Is there a gap in a four-state chain with the moves 02 ↔ 20, 03 ↔ 12, 21 ↔ 30 and 22 ↔ 31?

Each site of an infinite chain has the states |0⟩, |1⟩, |2⟩, |3⟩, and H = Σhᵢ, where hᵢ acts on 2 consecutive sites as P₁ + P₂ + 3P₃ + 2P₄ + (1/2)P₅, with orthogonal projectors on
P₁: |02⟩ − 2|20⟩
P₂: 2|03⟩ − |12⟩
P₃: |21⟩ − |30⟩
P₄: |22⟩ − |31⟩
P₅: the span of |00⟩, |10⟩, |23⟩
Bound Δ, the infimum of the positive spectrum over all finite defects and domain walls between zero-energy states.

All bounds are rounded outwards (lower ones down, upper ones up). The percentage width comes from the printed bounds, as does the percentage after “at least”, which is rounded down.

The moves conserve the count N(1) + 2N(2) + 3N(3). Up to period 3, the repeating patterns on which no term acts are 1 and 3.

Upper bounds. H maps a finite defect in such patterns only to other shapes and positions of it, and any positive level among these is at least Δ. A search of hundreds of defects for low levels gave these examples:
- …111 0 333… and …111 2 333… form a closed class, which stays in place. On it 10H = [[13,−4], [−4,7]]. Here the lowest level is 1/2.
- …333 1 333… and …333 22 333… form a closed class, which stays in place. On it 2H = [[2,−2], [−2,3]]. Here the lowest level is (5 − √17)/4 ≤ 0.2193.
- …333 111…, …333 22 111… and …333 230 111… form a closed class, which stays in place. On it 2H = [[2,−2,0], [−2,5,−3], [0,−3,4]]. Here the lowest level is at most 0.1359, a root of 4x³ − 22x² + 25x − 3.
- …111 2 111… reaches more than 1000 shapes. Keeping 3, 10, 40, 200, 1000 of them, always adding the narrowest neighbour (widths up to 2, 4, 5, 6, 8), and minimizing ⟨H²⟩/⟨H⟩, which ignores zero modes, gives Δ ≤ 0.261, 0.0558, 0.0540, 0.0540, 0.0540.

On 3 sites, h₁+h₂ splits the strings on which it acts into connected classes. Those with the lowest nonzero levels are:
003 012 (and 1 more with this spectrum): [[13,−4], [−4,2]]/10, characteristic polynomial 10x² − 15x + 1, eigenvalues (15 − √185)/20, (15 + √185)/20
022 031 121 130 202 220 310: [[12,−10,0,0,−4,0,0], [−10,18,−4,0,0,0,0], [0,−4,17,−15,0,0,0], [0,0,−15,15,0,0,0], [−4,0,0,0,10,−4,0], [0,0,0,0,−4,18,−10], [0,0,0,0,0,−10,15]]/10, characteristic polynomial 500x⁷ − 5250x⁶ + 21120x⁵ − 40595x⁴ + 37993x³ − 15940x² + 2315x − 3, eigenvalues 0.00131, 0.303, 0.592, 1.17, …
023 203 212 302 320: [[7,−4,0,0,0], [−4,16,−4,0,0], [0,−4,17,−15,0], [0,0,−15,17,−4], [0,0,0,−4,8]]/10, characteristic polynomial 250x⁵ − 1625x⁴ + 3415x³ − 2780x² + 788x − 24, eigenvalues 0.0345, 0.554, 0.871, 1.76, …
213 222 231 303 312: [[15,0,0,−15,0], [0,20,−10,0,−10], [0,−10,15,0,0], [−15,0,0,23,−4], [0,−10,0,−4,12]]/10, characteristic polynomial 10x⁵ − 85x⁴ + 241x³ − 255x² + 85x − 6, eigenvalues 0.0956, 0.422, 1.36, 3.09, …
221 230 311: [[5,−3,−2], [−3,4,0], [−2,0,2]]/2, characteristic polynomial 4x³ − 22x² + 25x − 3, eigenvalues 0.136, 1.39, 3.98

Lower bounds. Let εₘ be the least nonzero level of m consecutive terms with open ends. Terms more than 1 apart commute, so their products are ≥ 0, and ‖h‖ ≤ 3. Squaring the block and adding its translates, as Knabe did, then gives Δ ≥ (mεₘ − 3)/(m − 1), which no length below makes positive. More flexibly, a semidefinite program makes Σᵢⱼhᵢhⱼ/(m − |i − j|) − γΣhᵢ/m + Y⊗1 − 1⊗Y ≥ 0 on the block, where Y acts on the excited states of m − 1 terms, within each class of strings that they connect. Over all translates Y cancels and only distant products are missing, so H² ≥ γH and Δ ≥ γ.
m | largest matrix | εₘ ≥ | in the class of | unknowns in Y | γ | seconds
2 | 7 | 0.00130 | 022 | 7 | fails (≈ −0.99) | 0.04
3 | 23 | 0.0251 | 0221 | 115 | fails (≈ −0.029) | 0.1
4 | 68 | 0.0251 | 02211 | 1169 | 0.0409 | 2
5 | 235 | 0.0251 | 022111 | – | not run | 0.5

What mattered at m = 4. Each version of that inequality is limited by a worst block state (uncertified), whose products at distance 0, 1, … add up to about the best γ, in units of its energy. With Y = 0 it has 28, 55, 17, ≈0% of its energy on successive terms, whereas Y forces equal shares.
version | % of its energy in the leading parts of h | products by distance | γ
Y = 0 | P₄: 29, P₂: 29, P₅: 21, P₃: 18, the rest: 3 | 1.539, −1.999, 0.022, ≈0 | none
no products beyond distance 1 | P₂: 59, P₃: 17, P₁: 11, P₄: 7, the rest: 6 | 1.383, −1.595 | none
full | P₂: 53, P₅: 29, P₄: 13, P₃: 5, the rest: <1 | 1.0883, −1.2429, 0.1613, 0.0342 | 0.0409

So 0.0409 ≤ Δ ≤ 0.0540, a width of 24% of the upper bound. The level ε₅ ≤ 0.0252, with 25, 61, 14, ≈0, ≈0% of its energy on successive terms, lies at least 38% below Δ: the ends put it inside the bulk gap.